Ising model on the three-layer fcc(100) film, with J₁, J₁′, J₁″, J₂ and J₂″

The infinite three-layer fcc(100) film consists of the integer points (x, y, z) with x + y + z even and z = 0, 2 (type A) or 1 (type B), with metric R² = x² + y² + z². Each site has a spin σ = ±1, and H = Σ J σᵢσⱼ, counting each pair once, with couplings labelled by symmetry class.

class | R² | example | pairs per site
1 | 2 | (0,0,0) to (1,0,1), A–B | 8/3
1′ | 2 | (0,0,0) to (1,1,0), A–A | 4/3
1″ | 2 | (1,0,1) to (0,1,1), B–B | 2/3
2 | 4 | (0,0,0) to (2,0,0), A–A, Δz = 0 | 4/3
2″ | 4 | (0,0,0) to (0,0,2), A–A, Δz = ±2 | 1/3

Bound the ground-state energy per site, E₀, for (J₁, J₁′, J₁″, J₂, J₂″) = (−10, 9, −9, 3, −1), (3, 3, 2, 3, −1), (−10, 9, 6, 4, −1) and (6, 4, −2, 3, −2).

With spatial averages C = ⟨σᵢσⱼ⟩, the energy per site is E = (8/3)J₁C₁ + (4/3)J₁′C₁′ + (2/3)J₁″C₁″ + (4/3)J₂C₂ + (1/3)J₂″C₂″. An inequality that holds in every state of a small cluster can be averaged over all the cluster's symmetry images. That makes it a linear constraint on these moments in any configuration, periodic or not. Below, a, b, c, … are the values on a cluster's sites, in order, and brackets give the classes of their pairs. Each step adds a constraint that the last optimum violates, and minimizes E again. The steps were picked from a wider search, with the final certificate known.

For (−10, 9, −9, 3, −1), E = −(80/3)C₁ + 12C₁′ − 6C₁″ + 4C₂ − (1/3)C₂″. Term by term, E ≥ −49 at the moments (C₁, C₁′, C₁″, C₂, C₂″) = (1, −1, 1, −1, 1).
On the equilateral triangle a (0,0,0), b (1,1,0), c (1,0,1) [ac, bc in class 1; ab in 1′], ⟨(a+b−c)²⟩ = 3 − 4C₁ + 2C₁′ ≥ 1, as the sum is odd, so L₁ = 1 − 2C₁ + C₁′ ≥ 0. It was −2 at the last optimum; now linear programming gives E ≥ −25 at (1, 1, 1, −1, 1).
On the right triangle a (0,0,0), b (2,0,0), c (1,0,1) [ac, bc in 1; ab in 2], (a+b−c)² ≥ 1 gives L₂ = 1 − 2C₁ + C₂ ≥ 0. It was −2; now E ≥ −67/3 at (0, −1, 1, −1, 1).
On (0,0,0), (2,0,0), (1,1,0) [ac, bc in 1′; ab in 2], (a+b+c)² ≥ 1 gives L₃ = 1 + 2C₁′ + C₂ ≥ 0. It was −2; now E ≥ −185/9 at (1/3, −1/3, 1, −1/3, 1).
On a (1,−1,0), b (0,0,0), c (2,0,0), d (1,1,0), e (1,0,1) [ae, be, ce, de in 1; ab, ac, bd, cd in 1′; ad, bc in 2], ⟨(a+b+c+d−e)²⟩ = 5 − 8C₁ + 8C₁′ + 4C₂ ≥ 1, so L₄ = 1 − 2C₁ + 2C₁′ + C₂ ≥ 0. It was −2/3; now E ≥ −59/3 at (1/2, 0, 1, 0, 1).
The certificate is E + 59/3 = (28/3)L₁ + (8/3)L₂ + (4/3)L₄ + 6(1 − C₁″) + (1/3)(1 − C₂″), in which no term is negative. From above, a search of periodic cells suggests σ = +1 only at (0,0,0), (0,0,2), with periods (2,2,0), (2,−2,0) (12-site cell). Per cell 8 of 32, 8 of 16, 0 of 8, 8 of 16 and 0 of 4 pairs are antiparallel, which matches the optimum, so E₀ = −59/3.
Relative to the ordering energy (a uniformly random configuration’s energy minus this one’s), 59/3, the gap went 149%, 27%, 14%, 4.5%, 0, and dropping one constraint reopens it to 47% (L₁), 27% (L₂) or 4.5% (L₄). For general couplings the multipliers are (−4J₁ − 4J₂)/3 on L₁, (2J₂ − 2J₁ − 2J₁′)/3 on L₂, (2J₁ + 2J₁′ + 2J₂)/3 on L₄, −2J₁″/3 on (1 − C₁″) and −J₂″/3 on (1 − C₂″). Varying J₂″ alone, the proof holds for J₂″ ≤ 0.

For (3, 3, 2, 3, −1), E = 8C₁ + 4C₁′ + (4/3)C₁″ + 4C₂ − (1/3)C₂″. With L₁ to L₄, E ≥ −41/3 at (−1, 0, −1, −1, 1).
On the sites of L₂, (a+b+c)² ≥ 1 gives L₅ = 1 + 2C₁ + C₂ ≥ 0. It was −2; now E ≥ −29/3 at (−1, −1, −1, 1, 1).
On (0,0,0), (1,0,1), (0,1,1) [ab, ac in 1; bc in 1″], (a+b+c)² ≥ 1 gives L₆ = 1 + 2C₁ + C₁″ ≥ 0. It was −2; now E ≥ −7 at (−1, −1, 1, 1, 1).
On the sites of L₁, (a+b+c)² ≥ 1 gives L₇ = 1 + 2C₁ + C₁′ ≥ 0. It was −2; now E ≥ −55/9 at (−1/3, −1/3, −1/3, −1/3, 1).
On the sites of L₄, ⟨(a+b+c+d+e)²⟩ = 5 + 8C₁ + 8C₁′ + 4C₂ ≥ 1, so L₈ = 1 + 2C₁ + 2C₁′ + C₂ ≥ 0. It was −2/3; now E ≥ −17/3 at (0, 0, −1, −1, 1).
The certificate is E + 17/3 = 2L₅ + 2L₈ + (4/3)(1 + C₁″) + (1/3)(1 − C₂″). Take σ = −1 only at (0,0,0), (1,1,0), (1,0,1), (1,2,1), (0,0,2), (1,1,2), with periods (2,2,0), (2,−2,0) (12-site cell). Per cell 16 of 32, 8 of 16, 8 of 8, 16 of 16 and 0 of 4 pairs are antiparallel, which matches the optimum, so E₀ = −17/3.
Relative to the ordering energy, 17/3, the gap went 141%, 71%, 24%, 7.8%, 0, and dropping one constraint reopens it to 24% (L₅) or 7.8% (L₈). For general couplings the multipliers are (4J₂ − 2J₁′)/3 on L₅, (4J₁ − 4J₂)/3 on L₆, 2J₁′/3 on L₈, (2J₁″ + 4J₂ − 4J₁)/3 on (1 + C₁″) and −J₂″/3 on (1 − C₂″). Varying J₂ alone, the proof holds for 2 ≤ J₂ ≤ 3. Below 2 the structure is beaten by σ = −1 only where 2x + y ≡ 0, 1 mod 4 (12-site cell), with moments (−1/2, 0, 0, 0, 1).

For (−10, 9, 6, 4, −1), E = −(80/3)C₁ + 12C₁′ + 4C₁″ + (16/3)C₂ − (1/3)C₂″. With L₁ to L₈, E ≥ −53/3 at (1/2, 0, −1, 0, 1).
On the sites of L₆, (b+c−a)² ≥ 1 gives L₉ = 1 − 2C₁ + C₁″ ≥ 0. It was −1; now E ≥ −41/3 at (1/2, 0, 0, 0, 1).
The certificate is E + 41/3 = 4L₁ + (4/3)L₂ + 4L₄ + 4L₉ + (1/3)(1 − C₂″). Take σ = −1 only where y ≡ 0, 1 mod 4 (12-site cell). Per cell 8 of 32, 8 of 16, 4 of 8, 8 of 16 and 0 of 4 pairs are antiparallel, which matches the optimum, so E₀ = −41/3.
Relative to the ordering energy, 41/3, the gap went 29%, 0, and dropping one constraint reopens it to 29% (L₁), 20% (L₂), 20% (L₄) or 29% (L₉). The simpler choice of σ = −1 only where y ≡ 0 mod 2 (6-site cell) has moments (0, −1, −1, 1, 1), so the certificate's nonzero term is L₂ = 2, and it lies (4/3)·2 = 8/3 above the lower bound.

For (6, 4, −2, 3, −2), E = 16C₁ + (16/3)C₁′ − (4/3)C₁″ + 4C₂ − (2/3)C₂″. With L₁ to L₉, E ≥ −10 at (−1/2, 0, 1, 0, 1).
The certificate is E + 10 = (10/3)L₅ + 4L₇ + (2/3)L₈ + (4/3)(1 − C₁″) + (2/3)(1 − C₂″). Take σ = −1 only at (0,0,0), (1,0,1), (0,1,1), (1,2,1), (0,3,1), (0,0,2), with periods (2,2,0), (2,−2,0) (12-site cell). Per cell 24 of 32, 8 of 16, 0 of 8, 8 of 16 and 0 of 4 pairs are antiparallel, which matches the optimum, so E₀ = −10.
Relative to the ordering energy, 10, dropping one constraint reopens the gap to 67% (L₅), 40% (L₇) or 4.4% (L₈). As C₂ = (1/2)L₅ − L₇ + (1/2)L₈, any configuration within ε of E₀ has −(1/4)ε ≤ C₂ ≤ (3/4)ε.

The searches whose results were kept took 0.7 s.